Self-gravitating matter in 3D: 17 fermions (9 up, 8 down)

In the 3D continuum, with ħ = G = m = 1, 17 fermions (9 up, 8 down) have H = Σ pᵢ²/2 − Σ 1/rᵢⱼ, with 136 pairs. Bound the lowest energy E at zero total momentum.

Final and intermediate bounds are rounded outwards (lower ones down, upper ones up). Gaps come from the printed bounds.

1. Pairs. Since Σ pᵢ² = Σ (pᵢ − pⱼ)²/17, H is 2/17 of a sum over pairs of −∇² − 17/(2r), whose lowest even and odd levels are −289/16 and −289/64. Ignoring the Pauli principle, E ≥ −16·(289/16) = −289.
The swaps of internal states sum to at least the total content (column − row) of the Young diagram with rows 9, 8, which is 36 + 20 = 56. So on average at least 96 pairs are odd in space, and E ≥ −(2/17)(40·(289/16) + 96·(289/64)) = −136.

2. Each particle as a nucleus. Following Lévy-Leblond, H = Σᵢ Σⱼ (pⱼ²/32 − 1/(2rᵢⱼ)) over j ≠ i. For each i the other 16 are independent fermions with levels −2/n², where n = 1, 2, 3, … has 1, 4, 9, … orbitals.
For 17 choices of i they fill the shells as 2, 8, 6, and Σ 1/n² = 2 + 8/4 + 6/9 = 14/3.
So E ≥ −2·(17·(14/3)) = −476/3 ≥ −158.7.

3. A determinant. Fill the unit oscillator's orbitals, labelled by Cartesian quanta: (0,0,0) (1,0,0) (0,1,0) (0,0,1) (2,0,0) (1,1,0) (1,0,1) (0,2,0) (0,0,2) for spin up; (0,0,0) (1,0,0) (0,1,0) (0,0,1) (2,0,0) (1,1,0) (1,0,1) (0,2,0) for spin down. The pair distribution follows from the form factors ⟨a|e^(ik·r)|b⟩, quoted without e^(−x/2), where x = k²/2. Each mode contributes the Laguerre polynomial Lₙ(y) on the diagonal, and the squared modulus (m!/n!)y^(n−m)[Lₘ^(n−m)(y)]² between m < n quanta, with y half the square of that component of k.
Averaged over directions, the square of the diagonal form factors' sum is 289 − 272x + 1367x²/15 − 1328x³/105 + 53x⁴/84.
Exchange removes the sum of all squared moduli, 9 + 59x²/15 − 5x³/7 + 27x⁴/140 (spin up) and 8 + 49x²/15 − 18x³/35 + 43x⁴/315 (spin down).
Halving the rest, Σ⟨e^(ik·rᵢⱼ)⟩ = (136 − 136x + 1259x²/30 − 1199x³/210 + 19x⁴/126)e^(−x). By Fourier transformation, xʲe^(−x) adds to ⟨rˢ⟩ the Gaussian's value times (−s/2)(1 − s/2)…(j − 1 − s/2).
In Σ⟨1/rᵢⱼ⟩ the powers of x count as 1, 1/2, 3/4, 15/8, … times √(2/π), which gives (136 − 68 + 31.475 − 1199/112 + 95/96)·√(2/π) ≥ 71.617.
No particle can lose a quantum, so the centre of mass is in its ground state, and the relative motion has the oscillator energy 24 + 24 = 48, half of it kinetic.
The best dilation gives E ≤ −71.617²/96 ≤ −53.4. Jensen's inequality with Σ⟨rᵢⱼ²⟩ = 816 would have given only −136³/(816·96) ≤ −32.1.

Result: −136 ≤ E ≤ −53.4. Relative to the trial state's total binding, 53.4, the gaps are 441% (pairs), 155% (even and odd pairs) and 197% (Lévy-Leblond). As bosons in one Gaussian, the 17 would reach −(136·√(2/π))²/48 ≤ −245.3, so the Pauli principle costs at least 109.3.

Second case. With ħ = G = m = 1, 17 fermions with 5, 4, 4 and 4 in four internal states have H = Σ pᵢ²/2 − Σ 1/rᵢⱼ, with 136 pairs.

1. Pairs. Since Σ pᵢ² = Σ (pᵢ − pⱼ)²/17, H is 2/17 of a sum over pairs of −∇² − 17/(2r), whose lowest even and odd levels are −289/16 and −289/64. Ignoring the Pauli principle, E ≥ −16·(289/16) = −289.
The swaps of internal states sum to at least the total content (column − row) of the Young diagram with rows 5, 4, 4, 4, which is 10 + 2 − 2 − 6 = 4. So on average at least 70 pairs are odd in space, and E ≥ −(2/17)(66·(289/16) + 70·(289/64)) = −2839/16 ≥ −177.5.

2. Each particle as a nucleus. Following Lévy-Leblond, H = Σᵢ Σⱼ (pⱼ²/32 − 1/(2rᵢⱼ)) over j ≠ i. For each i the other 16 are independent fermions with levels −2/n², where n = 1, 2, 3, … has 1, 4, 9, … orbitals.
For 17 choices of i they fill the shells as 4, 12, and Σ 1/n² = 4 + 12/4 = 7.
So E ≥ −2·(17·7) = −238.

3. A determinant. Fill the unit oscillator's orbitals, labelled by Cartesian quanta: (0,0,0) (1,0,0) (0,1,0) (0,0,1) (2,0,0) for one internal state; (0,0,0) (1,0,0) (0,1,0) (0,0,1) for three internal states. The squared form factors between different orbitals average to x/3 for (0,0,0)(1,0,0), (0,0,0)(0,1,0), (0,0,0)(0,0,1); x²/10 for (0,0,0)(2,0,0); x²/15 for (1,0,0)(0,1,0), (1,0,0)(0,0,1), (0,1,0)(0,0,1); 2x/3 − 0.4x² + x³/14 for (1,0,0)(2,0,0); x³/70 for (0,1,0)(2,0,0), (0,0,1)(2,0,0).
Averaged over directions, the square of the diagonal form factors' sum is 289 − 476x/3 + 383x²/15 − 38x³/35 + x⁴/36.
Exchange removes the sum of all squared moduli, 5 + 1.4x² − 3x³/35 + x⁴/36 (one internal state) and 4 + x² (each of three internal states).
Halving the rest, Σ⟨e^(ik·rᵢⱼ)⟩ = (136 − 238x/3 + 317x²/30 − x³/2)e^(−x).
In Σ⟨1/rᵢⱼ⟩ the powers of x count as 1, 1/2, 3/4, 15/8 times √(2/π), which gives (136 − 119/3 + 7.925 − 15/16)·√(2/π) ≥ 82.438.
No particle can lose a quantum, so the centre of mass is in its ground state, and the relative motion has the oscillator energy 14 + 24 = 38, half of it kinetic.
The best dilation gives E ≤ −82.438²/76 ≤ −89.4. Jensen's inequality with Σ⟨rᵢⱼ²⟩ = 646 would have given only −136³/(646·76) ≤ −51.2.

Result: −177.5 ≤ E ≤ −89.4. Relative to the trial state's total binding, 89.4, the gaps are 223% (pairs), 98.5% (even and odd pairs) and 166% (Lévy-Leblond). As bosons in one Gaussian, the 17 would reach −(136·√(2/π))²/48 ≤ −245.3, so the Pauli principle costs at least 67.8.

Third case. With ħ = G = m = 1, 17 fermions with 3, 3, 3, 3, 3 and 2 in six internal states have H = Σ pᵢ²/2 − Σ 1/rᵢⱼ, with 136 pairs.

1. Pairs. Since Σ pᵢ² = Σ (pᵢ − pⱼ)²/17, H is 2/17 of a sum over pairs of −∇² − 17/(2r), whose lowest even and odd levels are −289/16 and −289/64. Ignoring the Pauli principle, E ≥ −16·(289/16) = −289.
The swaps of internal states sum to at least the total content (column − row) of the Young diagram with rows 3, 3, 3, 3, 3, 2, which is 3 + 0 − 3 − 6 − 9 − 9 = −24. So on average at least 56 pairs are odd in space, and E ≥ −(2/17)(80·(289/16) + 56·(289/64)) = −799/4 ≥ −199.8.

2. Each particle as a nucleus. Following Lévy-Leblond, H = Σᵢ Σⱼ (pⱼ²/32 − 1/(2rᵢⱼ)) over j ≠ i. For each i the other 16 are independent fermions with levels −2/n², where n = 1, 2, 3, … has 1, 4, 9, … orbitals.
For 17 choices of i they fill the shells as 6, 10, and Σ 1/n² = 6 + 10/4 = 17/2.
So E ≥ −2·(17·(17/2)) = −289.

3. A determinant. Fill the unit oscillator's orbitals, labelled by Cartesian quanta: (0,0,0) (1,0,0) (0,1,0) for five internal states; (0,0,0) (1,0,0) for one internal state. The squared form factors between different orbitals average to x/3 for (0,0,0)(1,0,0), (0,0,0)(0,1,0); x²/15 for (1,0,0)(0,1,0).
Averaged over directions, the square of the diagonal form factors' sum is 289 − 374x/3 + 16.2x².
Exchange removes the sum of all squared moduli, 3 + 8x²/15 (each of five internal states) and 2 + x²/5 (one internal state).
Halving the rest, Σ⟨e^(ik·rᵢⱼ)⟩ = (136 − 187x/3 + 20x²/3)e^(−x).
In Σ⟨1/rᵢⱼ⟩ the powers of x count as 1, 1/2, 3/4 times √(2/π), which gives (136 − 187/6 + 5)·√(2/π) ≥ 87.634.
No particle can lose a quantum, so the centre of mass is in its ground state, and the relative motion has the oscillator energy 11 + 24 = 35, half of it kinetic.
The best dilation gives E ≤ −87.634²/70 ≤ −109.7. Jensen's inequality with Σ⟨rᵢⱼ²⟩ = 595 would have given only −136³/(595·70) ≤ −60.3.

Result: −199.8 ≤ E ≤ −109.7. Relative to the trial state's total binding, 109.7, the gaps are 163% (pairs), 82.1% (even and odd pairs) and 163% (Lévy-Leblond). As bosons in one Gaussian, the 17 would reach −(136·√(2/π))²/48 ≤ −245.3, so the Pauli principle costs at least 45.5.